Casimir inequalities for a spin-½ Heisenberg strip with five sites, one triangle and one hexagon per cell

Each cell n ∈ ℤ has spins aₙ, bₙ, cₙ, dₙ and fₙ of length ½ (ħ = 1), and

H = Σₙ [aₙ·bₙ + fₙ·cₙ₊₁ + aₙ·cₙ + bₙ·fₙ + cₙ·dₙ + dₙ·aₙ₊₁ + cₙ·aₙ₊₁].

Bound the ground-state energy per cell, e, in exact rationals by adding angular momenta.

Bounds and percentage ranges are rounded outwards (lower ends down, upper ends up). The gap and percentages come from the printed bounds.

Averaged over n, let x = ⟨aₙ·bₙ + fₙ·cₙ₊₁⟩/2, y = ⟨aₙ·cₙ⟩, z = ⟨bₙ·fₙ⟩, u = ⟨cₙ·dₙ + dₙ·aₙ₊₁⟩/2 and v = ⟨cₙ·aₙ₊₁⟩, so that e = 2x + y + z + 2u + v. A block here is two groups of spins, with one coupling inside each and one between them. The pairs in a group of total length A add up to [A(A + 1) − Σs(s + 1)]/2, and groups of lengths A ≥ B have a scalar product in [−B(A + 1), AB]. A block's lowest level, averaged over its images under the lattice's symmetries, is a linear inequality on the means, and a linear program combines these.

Single bonds give x ≥ −3/4, y ≥ −3/4, z ≥ −3/4, u ≥ −3/4 and v ≥ −3/4, so e ≥ −3/2 − 3/4 − 3/4 − 3/2 − 3/4 = −21/4 = −5.25.

Blocks of three spins:
- a₁·(b₁ + c₁) ≥ −½×(1 + 1), so x + y ≥ −1 (the last optimum had −3/2).
- b₁·(a₁ + f₁) ≥ −½×(1 + 1), so x + z ≥ −1 (was −3/2).
- (c₁ + d₁ + a₂)² ≥ 3/4 (spin ½ or more) puts its three pairs' sum at or above (3/4 − 3×3/4)/2, so 2u + v ≥ −3/4 (was −9/4).
Then e = (x + y) + (x + z) + (2u + v) ≥ −1 − 1 − 3/4 = −11/4 = −2.75. An optimal point is x = −1/4, y = −3/4, z = −3/4, u = −1/4, v = −1/4. Such blocks of four, five or six gain nothing in x, y, z, u and v alone.

All two-group blocks of up to six among seven consecutive spins (ordered a₁, b₁, c₁, d₁, f₁, a₂, …), with 19 unknowns, give e ≥ −2.5428 from 12 inequalities, a separate certificate that is not printed.

From above, take products of blocks in which two groups at full length are coupled to their least total spin. The projection theorem gives the moments, and a bond between blocks has their product. Periods of 1 and 2 cells were searched.
- Single spins, repeated every cell: point a₁, d₁, f₁ up and b₁, c₁ down. Then x = −1/4, y = −1/4, z = −1/4, u = (−1/4 + 1/4)/2 = 0 and v = −1/4, so e ≤ −5/4 = −1.25.
- Pairs, repeated every two cells: couple a₁ with c₁ to a singlet, so that ⟨a₁·c₁⟩ = −3/4; likewise b₁ with f₁; likewise d₁ with a₂; likewise b₂ with f₂; likewise c₂ with d₂. Then x = 0, y = (−3/4 + 0)/2 = −3/8, z = −3/4, u = (2×0 − 2×3/4)/4 = −3/8 and v = 0, so e ≤ −15/8 = −1.875.
- Up to five spins: nothing lower was found.

Numerically, locally translation-invariant density matrices on 11 spins certify e ≥ −2.288 (0.9 s for the best cluster tried), and a matrix-product state of bond dimension 32 certifies e ≤ −2.214 (3 s). The gap between the rational bounds −2.5428 (from all two-group blocks) and −15/8 is 0.668, about 30% of |e| ≈ 2.214. By the numerical bounds, the rational lower bound's own error is 38 to 50% of that gap.

The matrix-product state has x = −0.387, y = −0.312, z = −0.483, u = −0.307 and v = −0.030 (uncertified). Its excess over −11/4 is the sum of each inequality's slack times its multiplier:

inequality | slack | multiplier | product
x + y ≥ −1 | 0.301 | 1 | 0.301
x + z ≥ −1 | 0.130 | 1 | 0.130
2u + v ≥ −3/4 | 0.106 | 1 | 0.106

These products, from the rounded means, add up to 0.537.

With coupling J on the v bonds, e = 2x + y + z + 2u + Jv. Keep to coupled pairs. Other blocks then matter too:
- d₁·(c₁ + a₂) ≥ −½×(1 + 1), so u ≥ −1/2.
- a₂·(d₁ + b₂ + c₂) ≥ −½×(3/2 + 1), so x + y + u ≥ −5/4.
- a₂·(c₁ + b₂ + c₂) ≥ −½×(3/2 + 1), so x + y + v ≥ −5/4.

J | optimal x, y, z, u, v | e ≥
0 to 1/2 | −1/4, −1/2, −3/4, −1/2, 1/4 | −11/4 + (1/4)J
1/2 to 2 | −1/4, −3/4, −3/4, −1/4, −1/4 | −5/2 − (1/4)J
2 to 4 | −1/4, −1/4, −3/4, 0, −3/4 | −3/2 − (3/4)J